A correlation in the Ising antiferromagnet on the hyperoctagon lattice with two types of bond

The infinite hyperoctagon lattice has sites A, B, C and D in each cell (x,y,z). With a bare letter meaning cell 0, the bonds of type 1 are the translates of A–C(1,0,0), A–D(0,0,−1), B–C and B–D; those of type 2 are the translates of A–B and C–D(0,1,0). Each site has a spin + or −, and δᵢⱼ is 1 for equal spins and 0 otherwise. The Boltzmann weight has a factor (1/2)^δᵢⱼ for each bond of type 1 and (1/3)^δᵢⱼ for each bond of type 2. Up to a shift of the energy's zero, that is H = −ΣJσᵢσⱼ with βJ₁ = −0.347 and βJ₂ = −0.549. Bound ⟨δᵢⱼ⟩ on sites A and D(0,0,−1), averaged over the lattice's symmetries, in any periodic Gibbs state.

Bounds are rounded outwards (lower ones down, upper ones up), and the gaps between them come from the printed numbers.

Averaging over lattice symmetries and reversing all spins keeps a state Gibbs. In a Gibbs state any finite set of free sites has Boltzmann probabilities given its boundary (the Dobrushin–Lanford–Ruelle equations), but the boundary's distribution is unknown. So any quantity's average lies between its least and greatest conditional mean, and terms that average to zero by symmetry may be added to it first. The tables give these conditional means, with one boundary state for each distinct row of means, and in each ⟨X⟩ is the wanted average.

Let site 0 = A be free, with the boundary 1 = C(1,0,0), 2 = D(0,0,−1), 3 = B. Take X = (δ₀₁ + δ₀₂)/2.
boundary | odds +:− | X
+++ | 1:12 | 1/13
++− | 3:4 | 3/7
+−+ | 1:3 | 1/2
X is least at +++, so ⟨X⟩ ≥ 1/13. X is greatest at +−+, so ⟨X⟩ ≤ 1/2.

Let sites 0 = A and 1 = C(1,0,0) be free, with the boundary 2 = D(0,0,−1), 3 = B, 4 = B(1,0,0), 5 = D(1,1,0). Take X = δ₀₁ and Y = (δ₀₂ + δ₁₄)/2. By symmetry ⟨X⟩ = ⟨Y⟩.
boundary | odds ++:+−:−+:−− | X | Y | X + (11/23)(X − Y) | X − (5/12)(X − Y)
++++ | 1:12:12:36 | 37/61 | 13/61 | 0.795 | 0.443
+++− | 3:4:36:12 | 3/11 | 23/55 | 0.203 | 0.333
++−+ | 1:3:12:9 | 2/5 | 8/25 | 0.438 | 0.367
++−− | 3:1:36:3 | 6/43 | 4/43 | 160/989 | 0.120
+−+− | 9:12:12:4 | 13/37 | 21/37 | 0.248 | 0.441
+−−+ | 3:9:4:3 | 6/19 | 12/19 | 0.165 | 17/38
X + (11/23)(X − Y) is least at ++−−, so ⟨X⟩ ≥ 160/989. X − (5/12)(X − Y) is greatest at +−−+, so ⟨X⟩ ≤ 17/38.

Let sites 0 = A, 1 = B and 2 = C be free, with the boundary 3 = C(1,0,0), 4 = D(0,0,−1), 5 = D, 6 = A(−1,0,0), 7 = D(0,1,0). Take X = δ₀₃, Y = δ₁₂, V = δ₀₂ and W = (δ₀₅ + δ₁₃ + δ₁₄ + δ₁₇ + δ₆₇)/5. By symmetry ⟨X⟩ = ⟨Y⟩ and ⟨V⟩ = ⟨W⟩.
boundary | odds +++:++−:+−+:+−−:−++:−+−:−−+:−−− | X | Y | V | W | X − (18/17)(X − Y) − (15/29)(V − W) | X − (X − Y) + (1/3)(V − W)
+++++ | 1:12:12:36:12:144:16:48 | 61/281 | 97/281 | 205/281 | 0.604 | 0.288 | 0.387
++++− | 3:4:36:12:36:48:48:16 | 55/203 | 67/203 | 103/203 | 0.344 | 0.249 | 0.385
+++−+ | 1:3:12:9:12:36:16:12 | 25/101 | 34/101 | 61/101 | 181/505 | 0.21487 | 0.418
+++−− | 3:1:36:3:36:12:48:4 | 43/143 | 46/143 | 5/13 | 381/715 | 0.400 | 0.272
++−++ | 1:12:3:9:12:144:4:12 | 25/197 | 34/197 | 160/197 | 876/985 | 0.215 | 0.147
++−+− | 3:4:9:3:36:48:12:4 | 19/119 | 46/119 | 64/119 | 62/119 | 0.391 | 0.392
++−−+ | 4:12:12:9:48:144:16:12 | 37/257 | 73/257 | 172/257 | 0.657 | 0.286 | 0.288
++−−− | 12:4:36:3:144:48:48:4 | 55/299 | 163/299 | 100/299 | 210/299 | 0.757 | 0.423
+−+++ | 1:12:12:36:3:36:4:12 | 61/116 | 13/29 | 61/116 | 69/116 | 0.479 | 37/87
+−++− | 3:4:36:12:9:12:12:4 | 55/92 | 7/23 | 55/92 | 211/460 | 0.215 | 0.351
+−+−+ | 1:3:12:9:3:9:4:3 | 25/44 | 4/11 | 25/44 | 17/44 | 0.258 | 0.424
+−+−− | 3:1:36:3:9:3:12:1 | 43/68 | 4/17 | 43/68 | 231/340 | 0.236 | 0.220
+−−++ | 1:12:3:9:3:36:1:3 | 25/68 | 4/17 | 43/68 | 231/340 | 0.252 | 0.220
+−−+− | 3:4:9:3:9:12:3:1 | 19/44 | 4/11 | 25/44 | 17/44 | 0.266 | 0.424
+−−−+ | 4:12:12:9:12:36:4:3 | 37/92 | 7/23 | 55/92 | 211/460 | 0.227 | 0.351
+−−−− | 12:4:36:3:36:12:12:1 | 55/116 | 13/29 | 61/116 | 69/116 | 0.482 | 37/87
X − (18/17)(X − Y) − (15/29)(V − W) is least at +++−+, so ⟨X⟩ ≥ 0.2148. X − (X − Y) + (1/3)(V − W) is greatest at +−+++ and +−−−−, so ⟨X⟩ ≤ 37/87.

Using every such identity gives a linear program for the boundary states' probabilities. Each row below adds one set of free sites, which replaces any that it contains. Gaps are relative to |⟨δᵢⱼ⟩ − 1/2|, the distance from random states, which is 0.168 at the Monte Carlo estimate ⟨δᵢⱼ⟩ ≈ 0.332.
region added | unknowns | ⟨δᵢⱼ⟩ ≥ | ⟨δᵢⱼ⟩ ≤ | gap | time
each single site | 3 | 0.076 | 0.500 | 252% | <0.01 s
A, C(1,0,0) | 6 | 0.162 | 0.446 | 169% | <0.01 s
A, B | 11 | 0.177 | 0.446 | 160% | 0.01 s
A, B(1,0,0), C(1,0,0) | 15 | 0.205 | 0.410 | 122% | 0.02 s
A, B, C | 26 | 0.228 | 0.387 | 95% | 0.03 s
D(0,0,−1), A, B(1,0,0), C(1,0,0) | 36 | 0.242 | 0.383 | 84% | 0.04 s
B(0,0,−1), D(0,0,−1), A, B(1,0,0), C(1,0,0) | 52 | 0.247 | 0.382 | 80% | 0.06 s
B(0,0,−1), C(0,0,−1), D(0,0,−1), A, B(1,0,0), C(1,0,0) | 88 | 0.249 | 0.382 | 79% | 0.1 s
A, B(1,0,0), C(1,0,0), D(1,0,0), A(1,0,1), B(2,0,1), C(2,0,1) | 152 | 0.249 | 0.381 | 79% | 0.4 s
D(0,0,−1), A, B(1,0,0), C(1,0,0), D(1,0,0), A(1,0,1), B(2,0,1), C(2,0,1) | 288 | 0.249 | 0.381 | 79% | 2 s

In row 8, the range is [0.167, 0.527] from one region and its own symmetries alone, the same with identities between single sites and [0.249, 0.382] with those between pairs. With the weight (1/2)^(δᵢⱼ) changed to w^(δᵢⱼ), row 8 gives [0.048, 0.238] at w = 1/5, [0.133, 0.311] at w = 1/3, [0.356, 0.430] at w = 2/3 and [0.424, 0.461] at w = 4/5.